Free energy of the spin-½ Heisenberg ferromagnet in a field on the triangular lattice at T = 5

The infinite triangular lattice has a site at each integer (x,y). Bonds join sites that differ by (1,0), (0,1) or (1,−1). Each site has Pauli matrices σ = (X, Y, Z), and H is the sum of −σᵢ·σⱼ over bonds and −4 Zᵢ over sites. Bound f = −T ln tr e^(−H/T) per site.

Bounds are rounded outwards (lower ones down, upper ones up). Gaps and their scale Δ come from the printed numbers, and Δ is rounded up.

Cover the lattice with copies of a tile of N sites. The product of their Gibbs states gives Nf ≤ −T ln tr e^(−H_tile/T) + ⟨cut bonds⟩ (Gibbs–Bogoliubov). For a lower bound, put bonds related by H's symmetries in one class, and divide each coupling in the tile by the share of its class that the tiles keep. H is then the mean of that tiling's symmetric images, and as f is concave in H, Nf is at least the scaled tile's free energy.

The tile 1 = (0,−1), 2 = (0,0), repeated by (1,0) and (0,2), has these levels, with Sᶻ = ΣZᵢ/2.
total spin 0: 3
total spin 1: −1
These are without the field, which adds −8 Sᶻ.
The trace is e^(9/5) + e^(1/5) + e^(−3/5) + e^(−7/5) ≈ 8.066, and the cut bonds add −2.588, so f ≤ −6.5131. Scaling 1–2 by 6 makes the trace e^(14/5) + e^(6/5) + e^(−2/5) + e^(−18/5) ≈ 20.462, so f ≥ −7.5465.

The tile 1 = (0,0), 2 = (1,0), 3 = (0,1), repeated by (3,0) and (1,1), has these levels.
total spin 1/2: 3 (×2)
total spin 3/2: −3
These are without the field, which adds −8 Sᶻ.
The trace is e^(3) + e^(7/5) + 2e^(1/5) + e^(−1/5) + 2e^(−7/5) + e^(−9/5) ≈ 28.061, and the cut bonds add −3.5713, so f ≤ −6.7477. Scaling 1–2, 1–3, 2–3 by 3 makes the trace e^(21/5) + e^(13/5) + e^(1) + e^(−3/5) + 2e^(−1) + 2e^(−13/5) ≈ 84.30, so f ≥ −7.3907.

The tile 1 = (0,−1), 2 = (1,−1), 3 = (−1,0), 4 = (0,0), repeated by (2,0) and (0,2), has these levels.
total spin 0: 3, 7
total spin 1: −1, 3 (×2)
total spin 2: −5
These are without the field, which adds −8 Sᶻ.
The trace is e^(21/5) + e^(13/5) + e^(9/5) + 3e^(1) + e^(1/5) + … ≈ 98.597, and the cut bonds add −4.4159, so f ≤ −6.8427. Scaling 1–2, 1–3, 1–4, 2–4, 3–4 by 12/5 makes the trace e^(28/5) + e^(4) + e^(12/5) + e^(2.08) + e^(4/5) + … ≈ 351.86, so f ≥ −7.3291.

The tile 1 = (−1,0), 2 = (0,0), 3 = (1,0), 4 = (−1,1), 5 = (0,1), repeated by (5,0) and (2,1), has these levels.
total spin 1/2: 3 − 2√3, 5 − 2√2, 5, 3 + 2√3, 5 + 2√2
total spin 3/2: −1 − 2√2, −1, −1 + 2√2, 3
total spin 5/2: −7
These are without the field, which adds −8 Sᶻ.
The trace is e^(27/5) + e^(19/5) + e^(3.17) + e^(13/5) + e^(11/5) + … ≈ 347.97, and the cut bonds add −5.1925, so f ≤ −6.8906. Scaling 1–2, 2–3, 1–4, 2–4, 2–5, 3–5, 4–5 by 15/7 makes the trace e^(7) + e^(27/5) + e^(4.04) + e^(19/5) + e^(2.83) + … ≈ 1481.3, so f ≥ −7.3007.

These are the bounds from the most compact tiles found, with times that leave out that search.
N | bonds kept | f ≥ | f ≤ | time
2 | 1 of 6 | −7.5465 | −6.5131 | 0.02 s
3 | 3 of 9 | −7.3907 | −6.7477 | 0.02 s
4 | 5 of 12 | −7.3291 | −6.8427 | 0.02 s
5 | 7 of 15 | −7.3007 | −6.8906 | 0.03 s
6 | 9 of 18 | −7.2862 | −6.9198 | 0.03 s
7 | 12 of 21 | −7.2582 | −6.9807 | 0.06 s
8 | 14 of 24 | −7.2568 | −6.9845 | 0.07 s
9 | 16 of 27 | −7.2559 | −6.9868 | 0.1 s
10 | 19 of 30 | −7.2423 | −7.0200 | 0.3 s
11 | 21 of 33 | −7.2433 | −7.0186 | 1 s
12 | 24 of 36 | −7.2354 | −7.0379 | 4 s

Now order the sites by y, then x. Give each a shield, a few earlier sites, and let h be its bonds to earlier sites plus its field. By strong subadditivity, f is at least the mean over sites of ⟨h⟩ − T[S(site and shield) − S(shield)]. Each term alone is at least −T ln λmax(R), where R is e^(−h/T) traced over the site.
(0,0) has the earlier neighbours (−1,0), (1,−1), (0,−1), and R has eigenvalues 2.277, 2.463 (×2), 2.936, 3.141 (×2), 3.664, 4.466. Its shield then grows by (2,−1), (3,−1), (−2,0).
So −5 ln(4.466) gives f ≥ −7.49. The Markov entropy decomposition instead minimizes that mean over density matrices that agree wherever their images under H's symmetries overlap, with shields grown to k sites. Its gap to the best tiling's f ≤ −7.0379 is given relative to Δ = 3.72, the most that the best lower bound lets f lie below −T ln 2.
k | unknown averages | f ≥ | gap/Δ | time
3 | 17 | −7.2015 | 4.4% | 0.08 s
4 | 109 | −7.1800 | 3.8% | 0.4 s
5 | 475 | −7.1784 | 3.8% | 3 s
6 | 1615 | −7.1761 | 3.7% | 49 s

These are some uncertified averages in the density matrices that attain those bounds, with a dash where none of them holds the sites.
average | k = 3 | k = 4 | k = 6
⟨XX⟩ on (0,0), (1,0) | 0.049 | 0.039 | 0.036
⟨ZZ⟩ on (0,0), (1,0) | 0.839 | 0.855 | 0.858
⟨Z⟩ on (0,0) | 0.913 | 0.922 | 0.924
⟨ZZ⟩ on (0,0), (2,−1) | 0.837 | 0.852 | 0.855
⟨ZZ⟩ on (−1,0), (2,−1) | – | 0.852 | 0.854
⟨ZZ⟩ on (0,−1), (2,−1) | – | 0.852 | 0.855

For comparison, the high-temperature series −T ln 2 − (25/2)T⁻¹ − 51T⁻² − (1895/12)T⁻³ is no bound. It is set beside the bounds on f here.
T | k = 4 ≥ | tiles ≤ | series
20 | −14.635 | −14.552 | −14.635
10 | −8.759 | −8.593 | −8.849
5 | −7.180 | −7.037 | −9.269
5/2 | −7.010 | −6.984 | −25.000
5/4 | −7.001 | −6.999 | −124.360